Is there a gap in a qubit chain with the moves 0001 ↔ 1010 and 0110 ↔ 1011?

Each site of an infinite chain has the states |0⟩, |1⟩, and H = Σhᵢ, where hᵢ acts on 4 consecutive sites as 2P₁ + 3P₂ + (1/2)P₃, with orthogonal projectors on
P₁: 2|0001⟩ − |1010⟩
P₂: 3|0110⟩ − |1011⟩
P₃: the span of |0100⟩, |0111⟩
Bound Δ, the infimum of the positive spectrum over all finite defects and domain walls between zero-energy states.

All bounds are rounded outwards (lower ones down, upper ones up). The percentage width comes from the printed bounds, as does the percentage after “at least”, which is rounded down.

Up to period 3, the repeating patterns on which no term acts are 0 and 1.

Upper bounds. H maps a finite defect in such patterns only to other shapes and positions of it, and any positive level among these is at least Δ (z is the Bloch phase per step, tried at ±1). A search of hundreds of defects for low levels gave these examples:
- …111 011 000… only hops, in steps of 1. On it 10H = 30 − 9z − 9z⁻¹. At z = 1 this is 6/5.
- …111 00100101 000… and …111 001000001 000… form a closed class, which stays in place. On it 5H = [[7,−4], [−4,13]]. Here the lowest level is 1.
- …111 00 111… cannot move. On it H = 1/2.

On 5 sites, h₁+h₂ splits the strings on which it acts into connected classes:
00001 01010 (and 2 more with this spectrum): [[8,−4], [−4,2]]/5, eigenvalues 0, 2
00010 10100: [[16,−8], [−8,9]]/10, characteristic polynomial 10x² − 25x + 8, eigenvalues (25 − √305)/20, (25 + √305)/20
00100 (and 5 more with this spectrum): 1/2
00110 01011: [[27,−9], [−9,3]]/10, eigenvalues 0, 3
01100 10110 11011: [[27,−9,0], [−9,30,−9], [0,−9,3]]/10, eigenvalues 0, 21/10, 39/10
01101 10111: [[27,−9], [−9,8]]/10, characteristic polynomial 20x² − 70x + 27, eigenvalues (35 − √685)/20, (35 + √685)/20

On 7 sites, h₁+h₂+h₃+h₄ has these lowest classes:
0000001 0001010 1010010: [[16,−8,0], [−8,20,−8], [0,−8,9]]/10, characteristic polynomial 50x³ − 225x² + 258x − 64, eigenvalues 0.343, 1.31, 2.84
0000110 0001011 0100001 0101010 1010011: [[43,−9,0,−8,0], [−9,19,0,0,−8], [0,0,21,−8,0], [−8,0,−8,8,0], [0,−8,0,0,9]]/10, eigenvalues 0.236, 0.448, 2.08, 2.46, …
0000111 0100110 0101011: [[21,0,−8], [0,32,−9], [−8,−9,7]]/10, characteristic polynomial 200x³ − 1200x² + 1796x − 191, eigenvalues 0.115, 2.35, 3.54
0001101 0010111 1000011 1010101: [[43,−9,0,−8], [−9,8,0,0], [0,0,16,−8], [−8,0,−8,8]]/10, characteristic polynomial 500x⁴ − 3750x³ + 7435x² − 4020x + 432, eigenvalues 0.142, 0.636, 2.04, 4.68
1000110 1001011 1100001 1101010: [[43,−9,0,−8], [−9,3,0,0], [0,0,16,−8], [−8,0,−8,8]]/10, characteristic polynomial x(25x³ − 175x² + 288x − 72), eigenvalues 0, 0.304, 2.04, 4.66
1000111 1100110 1101011: [[21,0,−8], [0,27,−9], [−8,−9,7]]/10, characteristic polynomial 50x³ − 275x² + 379x − 27, eigenvalues 0.0753, 2.28, 3.14

Lower bounds. Let εₘ be the least nonzero level of m consecutive terms with open ends. Terms more than 3 apart commute, so their products are ≥ 0, and ‖h‖ ≤ 3. Squaring the block and adding its translates, as Knabe did, then gives Δ ≥ (mεₘ − 3² × 3)/(m − 3), which no length below makes positive. More flexibly, a semidefinite program makes Σᵢⱼhᵢhⱼ/(m − |i − j|) − γΣhᵢ/m + Y⊗1 − 1⊗Y ≥ 0 on the block, where Y acts on the excited states of m − 1 terms, within each class of strings that they connect. Over all translates Y cancels and only distant products are missing, so H² ≥ γH and Δ ≥ γ.
m | largest matrix | εₘ ≥ | in the class of | unknowns in Y | γ | seconds
4 | 6 | 0.0752 | 1000111 | 72 | fails (≈ −0.16) | 0.05
5 | 9 | 0.0752 | 11000111 | 228 | 0.153 | 0.4
6 | 15 | 0.0752 | 111000111 | 671 | 0.463 | 1
7 | 28 | 0.0752 | 1111000111 | 2055 | 0.49989 | 5
8 | 60 | 0.0752 | 11111000111 | 6789 | 0.499988 | 50
9 | 152 | 0.0752 | 111111000111 | – | not run | 0.3

What mattered at m = 6. Each version of that inequality is limited by a worst block state (uncertified), whose products at distance 0, 1, … add up to about the best γ, in units of its energy. With Y = 0 it has ≈0, ≈0, 53, ≈0, 42, 5% of its energy on successive terms, whereas Y forces equal shares.
version | % of its energy in the leading parts of h | products by distance | γ
Y = 0 | P₁: 56, P₂: 39, P₃: 5 | 2.317, −0.130, −2.989, ≈0, ≈0, ≈0 | none
no products beyond distance 3 | P₃: 51, P₂: 25, P₁: 24 | 1.495, −0.024, −0.679, −0.550 | 0.242
full | P₃: 94, P₂: 5, P₁: 1 | 0.650, 0.060, −0.003, −0.253, 0.004, 0.005 | 0.463

So 0.499988 ≤ Δ ≤ 1/2, a width of 0.0024% of the upper bound. The level ε₉ ≤ 0.0753, with ≈0, ≈0, ≈0, ≈0, ≈0, ≈0, 18, ≈0, 82% of its energy on successive terms, lies at least 84% below Δ: the ends put it inside the bulk gap.